A waveguide of width 2 with two bulges

x | 0 | 1 | 5 | 9 | 15 | 19 | 21 | 22 | 25
ceiling | 2 | 4 | 1 | 1 | 1 | −4 | −4 | −3 | −2
floor | 0 | 0 | 0 | −2 | −3 | −5 | −6 | −5 | −4

Two hard walls run straight between these heights, and level beyond them. Bound the eigenvalues λₙ of −∇² below the continuum.

Bounds are rounded outwards (lower ones down, upper ones up), and all levels with the potential V are rounded down. Gaps and percentages come from the printed numbers, and those over 300% keep two significant digits.

The continuum's edge is π²/4 = 2.467401. A cross-section of width w costs at least V = π²/w², so the lowest level of −f″ + Vf is a lower bound. Trial states f(x) times the local transverse ground state instead see W = V + (π²(a² + ab + b²)/3 + (a − b)²/4)/w², where a and b are the floor's and ceiling's slopes. So every level of −f″ + Wf is an upper bound (Born–Huang).

x | w | a, b | Ww²
0 to 1 | 2 to 4 | 0, 2 | 7π²/3 + 1 = 24.03
1 to 5 | 4 to 1 | 0, −3/4 | 19π²/16 + 9/64 = 11.86
5 to 9 | 1 to 3 | −1/2, 0 | 13π²/12 + 1/16 = 10.75
9 to 15 | 3 to 4 | −1/6, 0 | 109π²/108 + 1/144 = 9.968
15 to 19 | 4 to 1 | −1/2, −5/4 | 29π²/16 + 9/64 = 18.03
19 to 21 | 1 to 2 | −1/2, 0 | 13π²/12 + 1/16 = 10.75
21 to 22 | 2 | 1, 1 | 2π² = 19.74
22 to 25 | 2 | 1/3, 1/3 | 10π²/9 = 10.97

At the energy edge − κ², the solution that decays on the left starts with f′/f = κ. By Sturm, a level lies lower exactly if f has a node or ends with f′/f < −κ. In unit steps, integrate with each step's least V at κ = 1.3, and with its largest W at κ = 1.2. The integration carries unrounded values.

to x | w there | least V | f′/f | largest W | f′/f
1 | 4 | 0.617 | 0.476 | 6.007 | 2.216
2 | 13/4 | 0.617 | 0.204 | 1.123 | 0.733
3 | 5/2 | 0.934 | 0.296 | 1.898 | 0.899
4 | 7/4 | 1.579 | 0.757 | 3.873 | 1.652
5 | 1 | 3.223 | 1.517 | 11.861 | 3.288
6 | 3/2 | 4.386 | 1.890 | 10.755 | 3.119
7 | 2 | 2.467 | 1.336 | 4.780 | 1.956
8 | 5/2 | 1.579 | 0.956 | 2.689 | 1.330
9 | 3 | 1.097 | 0.667 | 1.721 | 0.908
10 | 19/6 | 0.984 | 0.530 | 1.108 | 0.523
11 | 10/3 | 0.888 | 0.421 | 0.994 | 0.320
12 | 7/2 | 0.806 | 0.317 | 0.897 | 0.138
13 | 11/3 | 0.734 | 0.207 | 0.814 | −0.081
14 | 23/6 | 0.672 | 0.080 | 0.741 | −0.436
15 | 4 | 0.617 | −0.083 | 0.678 | −1.650
16 | 13/4 | 0.617 | −0.277 | 1.707 | node
17 | 5/2 | 0.934 | −0.173 | 2.885 | –
18 | 7/4 | 1.579 | 0.541 | 5.887 | –
19 | 1 | 3.223 | 1.499 | 18.029 | –
20 | 3/2 | 4.386 | 1.890 | 10.755 | –
21 | 2 | 2.467 | 1.336 | 4.780 | –
22 | 2 | 2.467 | 1.303 | 4.935 | –
23 | 2 | 2.467 | 1.300 | 2.742 | –
24 | 2 | 2.467 | 1.300 | 2.742 | –
25 | 2 | 2.467 | 1.300 | 2.742 | –

The first ends above −1.3 with no node, so no level is below 0.7774. The second has a node, so λ₁ ≤ 1.028. These and finer steps give these levels, where with V only the first is a bound:

step | levels with V | with W
1 | 0.8150, 1.132, 1.150, 1.548, 2.029, 2.214 | 0.9937, 1.477, 2.122
1/4 | 0.8542, 1.215, 1.299, 1.654, 2.181, 2.4505 | 0.9485, 1.391, 1.924, 1.967
1/32 | 0.8669, 1.236, 1.367, 1.689, 2.231 | 0.9368, 1.370, 1.811, 1.928

Cutting off a lead 1.5 widths down with a Robin wall of coefficient κ leaves a tail that costs at least its threshold minus κ². So λₙ is at least the smaller of that and the cut region's n-th level, which finite elements bound by Lehmann–Goerisch. The same functions, with tails that decay at the rate κ, give upper bounds. Binding is the edge minus the upper bound.

n | κ | lower | upper | binding/edge | gap/binding
1 | 1.24 | 0.927471 | 0.927472 | 62.4% | 6.5×10⁻⁵%
2 | 1.058 | 1.34609 | 1.34610 | 45.4% | 0.00089%
3 | 0.9242 | 1.61288 | 1.61291 | 34.6% | 0.0035%
4 | 0.775 | 1.86662 | 1.86663 | 24.3% | 0.0017%
5 | 0.221 | 2.41851 | 2.41852 | 1.98% | 0.020%

Neumann cuts at x = 0 and 25 leave level 6 at or above 2.861, so exactly five levels lie below the edge. Of the binding energies of the first five, in steps of 1/32, V gives 104%, 110%, 129%, 130% and 480%, and W gives 99%, 98%, 77%, 90% and nothing.